Bose–Hubbard model on the square–octagon lattice at fixed chemical potential: moment bootstrap

Each site of the infinite square–octagon lattice (the 4.8.8 tiling, whose squares are joined by link bonds) holds any number of bosons, n = b†b. A site has 2 square bonds and 1 link bond.
H = −Σ_square (b_i†b_j + h.c.) − ¼ Σ_link (b_i†b_j + h.c.) + (3/2) Σ n_i(n_i − 1) − (7/2) Σ n_i.
Bound e, the lowest energy per site over all particle numbers.

Bounds and proved ranges are rounded outwards (lower ends down, upper ends up). Gaps come from the rounded bounds.

For a first lower bound, dropping (b_i − b_j)†(b_i − b_j) ≥ 0 from every bond leaves (3/2)n(n − 1) − (23/4)n on each site. For n = 0, 1, 2, … this convex function starts 0, −23/4, −17/2, −33/4, −5, so e ≥ −17/2.

Trial states give the upper bounds −6.876 from a mean-field product with ⟨n⟩ = 2.23 and |⟨b⟩| = 1.40; −7.043 from a product of clusters of 4 sites.

The bootstrap works with the moments of a large periodic lattice's ground state, which stays a ground state when averaged over the space group, complex conjugation and the global phase. Let 1 be a neighbour of site 0 across a square bond and 2 be a neighbour across a link bond, and average over the choices. Then
e = −(7/2)⟨n⟩ + (3/2)⟨b†²b²⟩ − 2⟨b₀†b₁⟩ − ¼⟨b₀†b₂⟩.
Minimizing this under constraints that the ground state obeys gives a lower bound. For any operators O, the matrix ⟨O†O′⟩ is positive (positivity), and ⟨[H, O]⟩ = 0 (stationarity). As no O can lower the energy, the matrix G(O, O′) = ½⟨O†[H, O′] + O′†[H, O]⟩ is positive too (stability). For example,
G(b, b) = (7/2)⟨n⟩ − 3⟨b†²b²⟩ + 2⟨b₀†b₁⟩ + ¼⟨b₀†b₂⟩
G(b†, b†) = −7/2 + (5/2)⟨n⟩ + 3⟨b†²b²⟩ − 2⟨b₀†b₁⟩ − ¼⟨b₀†b₂⟩
G(n, n) = 2⟨b₀†b₁⟩ + ¼⟨b₀†b₂⟩
G(b², b²) = 4⟨b†²b²⟩ − 6⟨b†³b³⟩ + 4⟨b₀†²b₀b₁⟩ + ½⟨b₀†²b₀b₂⟩
G(b†b², b†b²) = ½⟨b†²b²⟩ − (11/2)⟨b†³b³⟩ − 3⟨b†⁴b⁴⟩ + 4⟨b₀†²b₀b₁⟩ + ½⟨b₀†²b₀b₂⟩ + 2⟨b₀†³b₀²b₁⟩ + ¼⟨b₀†³b₀²b₂⟩
G(b†², b†²) = −8 + 20⟨n⟩ + 32⟨b†²b²⟩ + 6⟨b†³b³⟩ − 8⟨b₀†b₁⟩ − ⟨b₀†b₂⟩ − 4⟨b₀†²b₀b₁⟩ − ½⟨b₀†²b₀b₂⟩
G(b, b†b²) = ½⟨b†²b²⟩ − 3⟨b†³b³⟩ + 2⟨b₀†²b₀b₁⟩ + ¼⟨b₀†²b₀b₂⟩

The first rung is positivity for the operators 1, b₀², b₀³, and b, b† and n on site 0 and its 3 neighbours. Later rungs add stationarity and stability, which grow with the moments in use, and these groups of operators with their adjoints (not counting any that the first rung has):
hops (6 operators): b_i†b_j, n_j on bonds at site 0
far (48 operators): b within four steps
two-step (16 operators): b_i†b_k for two-step paths that contain site 0
cubics (32 operators): b_i, n_i b_i, n_i b_j, b_i†b_j² on the hops' bonds
pairs (13 operators): b_i², b_i b_j there
quartics (19 operators): b_i†²b_i², b_i†²b_i b_j, n_i n_j there
integers: ⟨O†(n₀ − m)(n₀ − m − 1)O′⟩ is positive, for m = 0…3 and O of degree 2 or less
Each dual certificate is checked in interval arithmetic. Its residual is controlled by a priori bounds ⟨b†ᵏbᵏ⟩ ≤ 3.0, 5.6, 8.9, 12, … for k = 1, 2, …, which follow from G(bᵏ, bᵏ) ≥ 0.

Each row keeps the earlier constraints. Where there was a choice, the first column shows the gap that each candidate would leave, and the best was taken. Gaps to −7.043 are relative to the size of the best trial state's hopping energy, which is 4.50.
gap if added | added | moments | largest matrix | e ≥ | gap | seconds (other candidates excluded)
– | first rung | 11 | 5 | −8.761 | 38% | 0.03
– | stationarity and stability | 20 | 5 | −8.761 | 38% | 0.03
hops 7.5%, far 38%, two-step 21%, cubics 13%, pairs 38%, quartics 29%, integers 32% | hops | 77 | 11 | −7.379 | 7.5% | 0.05
far 7.4%, two-step 5.1%, cubics 5.0%, pairs 5.7%, quartics 4.5%, integers 7.5% | quartics | 174 | 30 | −7.246 | 4.5% | 0.1
far 4.4%, two-step 2.8%, cubics 4.0%, pairs 4.5%, integers 4.4% | two-step | 247 | 46 | −7.169 | 2.8% | 0.2
far 2.7%, cubics 2.4%, pairs 2.7%, integers 2.8% | cubics | 436 | 46 | −7.150 | 2.4% | 0.5
far 1.6%, pairs 2.4%, integers 2.3% | far | 1102 | 46 | −7.113 | 1.6% | 4
pairs 1.6%, integers 1.6% | integers | 1110 | 46 | −7.113 | 1.6% | 3
– | pairs | 1110 | 46 | −7.113 | 1.6% | 4
The last rung has 171 stationarity equations. Its gap is 3.6% without stability, 2.6% without cubics, 2.6% without quartics, 2.3% without far, 2.3% without hops, 2.1% without two-step and still 1.6% without any one of stationarity, integers or pairs.

Some optimal moments of the first and last rungs follow. They are uncertified, and quantities at an optimum use their unrounded values. Extremizing a moment on the last rung, with the energy held below the best trial state's, proves a range for it. A dash marks a first-rung moment that isn't in e.
moment | first rung | last rung | proved range
⟨n⟩ | 2.42 | 2.25 | 2.15 to 2.36
⟨b†²b²⟩ | 3.42 | 3.53 | 3.16 to 3.92
⟨b₀†b₁⟩ | 2.42 | 2.03 | 1.92 to 2.14
⟨b₀†b₂⟩ | 2.42 | 1.83 | 1.36 to 2.02
⟨n₀n₁⟩ | – | 4.85 | 4.39 to 5.30
⟨b†³b³⟩ | – | 3.49 | 2.84 to 4.17
At the last optimum, G(b, b†b²)² ≤ G(b, b) G(b†b², b†b²) reads 0.278² ≤ 1.82 × 3.55. The density is strictly between 2 and 3, which excludes a Mott insulator of integer filling. In all, −7.113 ≤ e ≤ −7.043. Fitted to the last rung's moments, the operator A ≈ b₀ + 0.49n₀b₀ − 0.82 Σ_square b_j − 0.17 Σ_link b_j + 0.11n₀ Σ_square b_j + 0.013n₀ Σ_link b_j − 0.13 Σ_square n_j b_j − 0.048 Σ_link n_j b_j has ⟨A†A⟩ = 0.014 before rounding, against 2.3 for its first term alone, so its square is a nearly tight constraint.

With stationarity, stability, hops, quartics and two-step added, at other chemical potentials:
coefficient of Σ n | e ≥ | trial state's e | ⟨n⟩
−2 | −4.17 | −4.05 | 1.47 to 1.90
−11/4 | −5.57 | −5.45 | 1.72 to 2.16
−17/4 | −8.97 | −8.82 | 2.24 to 2.68
−5 | −10.95 | −10.80 | 2.50 to 2.94